Weighted clusters for the spin-1 bilinear-biquadratic model on an eight-coordinated hexagonal net, J = −1, b = 1.5

Spins 1 sit on an infinite eight-coordinated hexagonal net. Its 3D cell has three sites (A1 to A3), and A2(0,1,0) is A2 shifted by (0,1,0) cells. Each cell's twelve bonds are equivalent, with J = −1: A1–A2, A1–A2(0,1,0), A1–A2(0,0,2), A1–A2(0,1,2), A1–A3(−1,0,1), A1–A3(−1,0,−1), A1–A3(0,1,1), A1–A3(0,1,−1), A2–A3, A2–A3(−1,0,0), A2–A3(0,0,−2), A2–A3(−1,0,−2).
H = Σ J [Sᵢ·Sⱼ + b (Sᵢ·Sⱼ)²] counts each bond once, with b = 1.5 and ħ = 1. Bound the ground-state energy per site, e.

Bounds are rounded outwards (lower ones down, upper ones up), and a tiny safety margin can shift even round values. Gaps and percentages come from the printed numbers.

Let c be the mean of ⟨S·S⟩ over the bonds and q that of ⟨(S·S)²⟩ over the bonds. Then e = −4c − 6q. One bond has S·S = −2, −1, 1 at total spin 0, 1, 2, with levels −4, −0.5, −2.5. Term by term, e ≥ −4 × 4 = −16.0000.

Any state bounds e from above. These repeat a unit along the given cell vectors, perhaps with commuting or disjoint gates on top, so that interval arithmetic can evaluate them on the infinite lattice.
optimized unit | repeated by | e ≤
three unentangled spins | (1,0,0) (0,1,0) (0,0,1) | −12 + 10⁻⁶
one 9-site cluster | (1,0,1) (0,1,1) (0,0,3) | −12.0366
one 9-site cluster joined by three 3-site gates | (1,0,1) (0,1,1) (0,0,3) | −12.0542

For Anderson's cluster bound, spread one cell's total couplings, −12 for c and −18 for q, over the matching terms in a cluster, to make an operator W. Averaged over its symmetry copies, ⟨W⟩ = 3e in the ground state, so e ≥ λ/3 for its lowest eigenvalue λ. The weights can be tuned, and other terms added with weights that cancel over equivalent places, since neither changes that average. These are six of 40 clusters tried with tuned weights, each the best trade-off of bound and simplicity in its size range, except V, picked as a weaker contrast:
I, A1 with three of its eight neighbours: A1, A2, A2(0,1,0), A3(−1,0,−1)
II, A1 with four of its eight neighbours: A1, A2, A2(0,1,0), A3(−1,0,−1), A3(0,1,−1)
III, A1 with five of its eight neighbours and one further site: A1, A2, A2(0,1,0), A3(−1,0,−1), A3(0,1,−1), A1(0,0,−2), A3(−1,0,1)
IV, A1 with six of its eight neighbours and one further site: A1, A2, A2(0,1,0), A3(−1,0,−1), A3(0,1,−1), A1(0,0,−2), A3(−1,0,1), A2(0,0,2)
V, a square with four of its 22 neighbours: A1, A2, A3, A2(0,0,2), A1(1,0,1), A1(1,0,−1), A3(0,1,1), A3(0,1,−1)
VI, A1 with its eight neighbours and one further site: A1, A2, A2(0,1,0), A3(−1,0,−1), A3(0,1,−1), A1(0,0,−2), A3(−1,0,1), A3(0,1,1), A2(0,0,2), A2(0,1,2)

The table has certified lower bounds on e, with the number of free weights in brackets. The gap is from a row's best bound to the best trial state's energy, relative to 4.0542, that state's depth below the infinite-temperature energy −8.
cluster | sites | bonds | equal weights | tuned weights | added pair terms | added four-site terms | gap | seconds
I | 4 | 3 | −13.3334 | −13.3334 (4) | none free | none free | 32% | <0.1
II | 5 | 4 | −12.8730 | none free | none free | none free | 20% | <0.1
III | 7 | 9 | −12.6743 | −12.6492 (16) | −12.6173 (24) | −12.6169 (57) | 14% | 3
IV | 8 | 10 | −12.6537 | −12.6056 (8) | −12.5890 (14) | −12.5890 (33) | 13% | 3
V | 8 | 8 | −12.7688 | −12.7307 (2) | −12.6675 (10) | −12.6386 (33) | 14% | 1
VI | 10 | 12 | −12.5270 | −12.4642 (4) | −12.4558 (12) | not run | 9.9% | 8
On VI, tuned weights close 13% of the gap from −12.5270 and added pair terms 1.8%.

Number the sites of VI from 1 to 10. Each row's terms share its weight evenly.
for | terms | equal weight | mean in a ground state of that W | tuned weight
c | 1–2, 1–3, 1–4, 1–5 | −4 | −0.221 | −3.8
c | 1–7, 1–8, 1–9, 1–10 | −4 | −0.264 | −3.4
c | 2–6, 3–6, 4–6, 5–6 | −4 | −0.411 | −4.8
q | 1–2, 1–3, 1–4, 1–5 | −6 | 2.205 | −6.9
q | 1–7, 1–8, 1–9, 1–10 | −6 | 2.263 | −6.3
q | 2–6, 3–6, 4–6, 5–6 | −6 | 2.392 | −4.8
Equal weights let q be 2.205 on 1–2 but 2.392 on the equivalent 2–6. Tuning gives these two terms the weights −1.7 and −1.2, and both means become 2.238 in a mixture of the tuned W's lowest states. For total Sᶻ = 0, 1, 2, 3, 4, W's lowest levels are −37.3923, −37.1920, −37.1920, −36.6969, −36.6969, and no other sector goes below the least of them. With these rounded weights, interval Cholesky factorization proves W ≥ −37.3924, so e ≥ −12.4642.

That optimum still tells apart operators that the lattice makes equivalent. Added terms equalize the set below, the best of up to four tried, using one of the eight further free weights.
added terms | mean beforehand | weight
S·S on 1–6 | −0.067 | 0.3
S·S on 2–9, 3–10, 4–7, 5–8 | −0.217 | −0.3
The six earlier weights are now −3.9, −3.5, −4.6, −6.9, −6.6, −4.5. With this rounding, W ≥ −37.3682, so e ≥ −12.4561, a gain of 0.0081. The table's −12.4558 comes from a separate certificate, with all twelve free weights tuned to seven decimals.

The best lower bound is the table's entry for VI with added pair terms, whose certificate isn't printed. So −12.4558 ≤ e ≤ −12.0542, which is 0.0542 to 0.4558 below the unentangled state's −12.
uncertified mean | optimum of cluster VI | best trial state | difference × coefficient in e
c | −0.2334 | −0.0537 | −0.7188
q | 2.2315 | 2.0448 | 1.1202
The last column adds up to 0.4014, which differs from cluster VI's gap of 0.4016 owing to rounding.

Retuning cluster IV, without added terms, at other values of b gives these bounds, beside its uncertified means:
b | e ≥ | c | q
0 | −4.0001 | 1.00 | 1.00
0.5 | −6.0001 | 1.00 | 1.00
1 | −8.0001 | 0.21 | 1.79
2 | −17.2437 | −0.33 | 2.32
2.5 | −21.8939 | −0.34 | 2.33
3.5 | −31.2091 | −0.35 | 2.33
Used as a trial state at another b, the original ground state has energy e + (−4q)(b − 1.5), which can't be below that row's bound. Since e ≤ −12.0542, b = 3.5 gives q ≤ (−31.2091 + 12.0542)/(−8) ≤ 2.395 and b = 1 gives q ≥ (−8.0001 + 12.0542)/2 ≥ 2.027.